Delsarte–Yudin and Cohn–Woo three-point bounds for 27 axes on ℝP⁶ with the long-range repulsion −r

N = 27 undirected axes in ℝ⁷ act as classical particles. Two at an angle θ have the distance r = sin θ. The energy E sums −r over all 351 pairs, and E₀ is its minimum.

Bounds are rounded outwards (lower ones down, upper ones up). The percentages that pairs and triples leave or close come from the printed bounds.

With t = cos²θ, a pair has f(t) = −(1 − t)^(1/2). The zonal polynomials of ℝP⁶ are P₁ = (7t − 1)/6, P₂ = (33t² − 18t + 1)/16, P₃ = (143t³ − 143t² + 33t − 1)/32, P₄ = (4199t⁴ − 6188t³ + 2730t² − 364t + 7)/384, … By the addition theorem, each structure factor S_k = 1 + (2/27) Σ_pairs P_k(t) is a sum of squares. For h = Σ c_k P_k,
E = 364.5 c₀ − 13.5 h(1) + Σ_pairs (f − h) + 13.5 Σ_(k≥1) c_k S_k,
so E₀ ≥ 364.5 c₀ − 13.5 h(1) if h ≤ f and c₁, c₂, … ≥ 0.

Where should h touch f? The uniform moments are ⟨t^j⟩ = 1/7, 1/21, … If S₁ to S_m vanished, a particle's 26 partners would have Σ t^j = 27⟨t^j⟩ − 1 = 20/7, 2/7, … up to j = m. Rule m, the Gauss or Radau quadrature for these sums, puts w partners at each root t of a polynomial. As f's derivatives are nonnegative, its Hermite interpolant there is an h ≤ f. Each has c_k ≥ 0, and proves E₀ ≥ 13.5 Σ w f. The last column is the rule's own 1 + Σ w P_(m+1)(t), which no real configuration can make negative. All entries are calculated from the unrounded t and w.
m | polynomial | t (w) | f(t) | lower bound | S_(m+1)
1 | 91t − 10 | 0.110 (26) | −0.9435 | −331.1532 | 0.058
At m = 2 the rule needs w = −2.6 at t = 0. Rule 1 has S₃ = 1.9, S₄ = 0.48, S₅ = 1.2, S₆ = 1.0, S₇ = 0.87, and nothing negative up to k = 12, so by duality those degrees add nothing.

The tangent at t = 0.11 is, to 6 decimals,
h = −0.943398 + 0.529999(t − 0.11)
= −1.001698 + 0.529999t
= −0.925984 + 0.454285 P₁.
Here f − h = (t − 0.11)² f⁽²⁾(ξ)/2 ≥ 0, h(1) = −0.471699 and E₀ ≥ −331.154.

Rule 1 needs equiangular axes with Σ_z (x·z)(z·y) = (27/7) x·y. Among the 25 triangles on a pair, positive minus negative products of cosines would number (13/7)/√t = 5.6023, so 15.301 would be positive, which isn't an integer. About one particle, each of its partners would see others at azimuthal cosines 0.249 (×15.301), −0.496 (×9.699), so (from the unrounded values) their structure factors on S⁵ would start 0, 0, 0.09, 0.05, 2.33, 1.67.

For three distinct particles x, y, z let u = x·y, v = x·z, p = y·z − uv and q = (1 − u²)(1 − v²). The zonal polynomials of the azimuths about x become Q₀ = 1, Q₁ = p, Q₂ = (6p² − q)/5, Q₃ = (8p³ − 3pq)/5, Q₄ = (80p⁴ − 48p²q + 3q²)/35, Q₅ = (24p⁵ − 20p³q + 3pq²)/7, … Averaged over triples, for i, j of the parity of k, M_k[i, j] = 25⟨u^i v^j Q_k⟩ + ⟨u^(i+j) (1 − u²)^k⟩ is positive semidefinite, by the same addition theorem, and the Gram determinant requires q ≥ p². A semidefinite program adds this up to total degree D, and interval arithmetic verifies its bound (D = 20 lost precision and is left out).
D | moments | nearest shells t (w) with w > 0.06, uncertified | lower bound | seconds
8 | 14 | 0.11 (26) | no gain | 0.2
12 | 33 | 0.11 (26) | no gain | 0.7
16 | 63 | 0.11 (26) | no gain | 1.9

The best of 1000 numerical descents has, numerically, the same distances around every particle. Its pairs lie at t = 0.084 (×135), 0.126 (×216), where f = −0.9569, −0.9350 (at the unrounded t). Its verified energy gives −331.1532 ≤ E₀ ≤ −331.1297. Random positions average −323.056, so the correlation energy (the amount that the upper bound saves) is 8.074. Pairs alone leave 0.29% of the correlation energy. Triples close 0% of that at D = 8, 0% at D = 12 and 0% at D = 16, leaving 0.29%.